Building the Kantorovich potential of four electrons on 12 sites of a triangular lattice

A finite lattice model has four electrons, at most one per site. Along two unit vectors at 60°, the sites are A (4,0), B (2,1), C (3,1), D (1,2), E (2,2), F (3,2), G (4,2), H (1,3), J (2,3), K (3,3), L (0,4), M (1,4):

      A
   B C
  D E F G
   H J K
  L M

The Coulomb pair energy 100/r is rounded to w = 100, 58, 50, 38, 33, 29, 28, 25 at squared distances r² = 1, 3, 4, 7, 9, 12, 13, 16. The mean occupations are ρ = A 0.55, B 0.15, C 0.35, D 0.35, E 0.2, F 0.15, G 0.3, H 0.55, J 0.4, K 0.2, L 0.3, M 0.5. A plan is a mixture of configurations (lists of occupied sites) with these means, and V is the least mean repulsion of any plan. No quantum state with these occupations has less.

The pair energies are
   B   C   D   E   F   G   H   J   K   L   M
A 58 100  38  50  58  50  33  38  38  25  28
B    100 100 100  58  38  58  50  38  38  38
C         58 100 100  58  50  58  50  33  38
D            100  50  33 100  58  38  58  50
E                100  50 100 100  58  50  58
F                    100  58 100 100  38  50
G                         38  58 100  29  38
H                            100  50 100 100
J                                100  58 100
K                                     38  58
L                                        100

Given any potential u on the sites, call a configuration's repulsion minus its sum of u its net energy. If c is the lowest of the 495 net energies, averaging gives V ≥ c + Σ u_i ρ_i. Start from the Hartree potential Σ_{j≠i} w_ij ρ_j, rounded: u = A 153, B 232, C 232, D 222, E 293, F 271, G 182, H 249, J 264, K 222, L 212, M 219. The lowest are BEKL, BFJL, with c = 322 − 232 − 293 − 222 − 212 = −637, so V ≥ −637 + 891.75 = 254.75.

If every lowest configuration has at most k electrons in a set S, but ρ(S) > k, raising u on S by δ gains δ(ρ(S) − k), until a fuller configuration ties. Each step scans many sets for an S with a large gain. It lists the configurations that are lowest, then one that ties with them soonest and its present net energy.
1. S = ACHJM has ρ = 2.35 but gets at most 1 from BEKL, BFJL. BFHM has 2 there, at 362 − 232 − 271 − 249 − 219 = −609, so δ = 28. Now u = (181, 232, 260, 222, 293, 271, 182, 277, 292, 222, 212, 247), c = −665, V ≥ 292.55.
2. S = ADGH has ρ = 1.75 but gets at most 1 from BFHM, BFJL. AFHM has 2 there, at 327 − 181 − 271 − 277 − 247 = −649, so δ = 16. Now u = (197, 232, 260, 238, 293, 271, 198, 293, 292, 222, 212, 247), c = −681, V ≥ 304.55.
3. S = ABCEGKLM has ρ = 2.55 but gets 2 from AFHM, BFHM, CGHJ. AEHK has 3 there, at 329 − 197 − 293 − 293 − 222 = −676, so δ = 5. Now u = (202, 237, 265, 238, 298, 271, 203, 293, 292, 227, 217, 252), c = −691, V ≥ 307.3.
4. S = ADGHJKLM has ρ = 3.15 but gets at most 3 from AEHK, AFHM, BFHM, CGHJ, CGHM, CHKM. ADJL has 4 there, at 275 − 202 − 238 − 292 − 217 = −674, so δ = 17. Now u = (219, 237, 265, 255, 298, 271, 220, 310, 309, 244, 234, 269), c = −742, V ≥ 309.85.
5. S = BDEFGHJKLM has ρ = 3.1 but gets 3 from ADJL, AEHK, AFHM, CGHJ, CGHM, CHKM. BGHJ has 4 there, at 342 − 237 − 220 − 310 − 309 = −734, so δ = 8. Now u = (219, 245, 265, 263, 306, 279, 228, 318, 317, 252, 242, 277), c = −766, V ≥ 310.65.
6. S = BDEHLM has ρ = 2.05 but gets at most 2 from ADJL, AEHK, AFHM, BGHJ, CGHJ, CGHM, CHKM. BGHM has 3 there, at 310 − 245 − 228 − 318 − 277 = −758, so δ = 8. Now u = (219, 253, 265, 271, 314, 279, 228, 326, 317, 252, 250, 285), c = −782, V ≥ 311.05.
7. S = ABCEJM has ρ = 2.15 but gets 2 from ADJL, AEHK, AFHM, BGHJ, BGHM, CGHM, CHKM. ADJM has 3 there, at 312 − 219 − 271 − 317 − 285 = −780, so δ = 2. Now u = (221, 255, 267, 271, 316, 279, 228, 326, 319, 252, 250, 287), c = −786, V ≥ 311.35.
8. S = BCDEF has ρ = 1.2 but gets 1 from ADJL, ADJM, AEHK, AEKM, AFHM, BGHJ, BGHM, CGHM, CHKM. BFHM has 2 there, at 362 − 255 − 279 − 326 − 287 = −785, so δ = 1. Now u = (221, 256, 268, 272, 317, 280, 228, 326, 319, 252, 250, 287), c = −787, V ≥ 311.55.
9. S = ABC has ρ = 1.05 but gets 1 from ADJL, ADJM, AEHK, AEKM, AFHM, BFHM, BGHJ, BGHM, CDKM, CGHM, CHKM. ABHJ has 2 there, at 337 − 221 − 256 − 326 − 319 = −785, so δ = 2. Now u = (223, 258, 270, 272, 317, 280, 228, 326, 319, 252, 250, 287), c = −789, V ≥ 311.65.
10. S = CEFJ has ρ = 1.1 but gets at most 1 from ABHJ, ADJL, ADJM, AEHK, AEKM, AFHM, BFHM, BGHJ, BGHM, CDKM, CGHM, CHKM. AEJL has 2 there, at 321 − 223 − 317 − 319 − 250 = −788, so δ = 1. Now u = (223, 258, 271, 272, 318, 281, 228, 326, 320, 252, 250, 287), c = −790, V ≥ 311.75.
11. S = ABCDEFG has ρ = 2.05 but gets at most 2 from ABHJ, ADJL, ADJM, AEHK, AEJL, AEKM, AFHM, BFHM, BGHJ, CDJL, CDKM, CGHM, CHKM. ADFM has 3 there, at 274 − 223 − 272 − 281 − 287 = −789, so δ = 1. Now u = (224, 259, 272, 273, 319, 282, 229, 326, 320, 252, 250, 287), c = −792, V ≥ 311.8.

The lowest configurations can now be mixed into ρ, and such a plan attains the bound:
probability | configuration | repulsion | sum of u
0.25 | CGHM | 58 + 50 + 38 + 38 + 38 + 100 = 322 | 1114
0.2 | ADJL | 38 + 38 + 25 + 58 + 58 + 58 = 275 | 1067
0.1 | AEHK | 50 + 33 + 38 + 100 + 58 + 50 = 329 | 1121
0.1 | AEJL | 50 + 38 + 25 + 100 + 50 + 58 = 321 | 1113
0.1 | CDKM | 58 + 50 + 38 + 38 + 50 + 58 = 292 | 1084
0.05 | ABHJ | 58 + 33 + 38 + 58 + 50 + 100 = 337 | 1129
0.05 | ADFM | 38 + 58 + 28 + 50 + 50 + 50 = 274 | 1066
0.05 | AFHM | 58 + 33 + 28 + 58 + 50 + 100 = 327 | 1119
0.05 | BFHM | 58 + 58 + 38 + 58 + 50 + 100 = 362 | 1154
0.05 | BGHJ | 38 + 58 + 50 + 38 + 58 + 100 = 342 | 1134
Hence V = 0.25·322 + 0.2·275 + 0.1·329 + 0.1·321 + 0.1·292 + 0.05·337 + 0.05·274 + 0.05·327 + 0.05·362 + 0.05·342 = 311.8, which is 134.14 below the mean field, Σ_{i<j} w_ij ρ_i ρ_j ≈ 445.94. Relative to that 134.14, the gap was 43% initially, 3.4% after step 3, 0.56% after step 6, 0.11% after step 9 and 0.037% after step 10.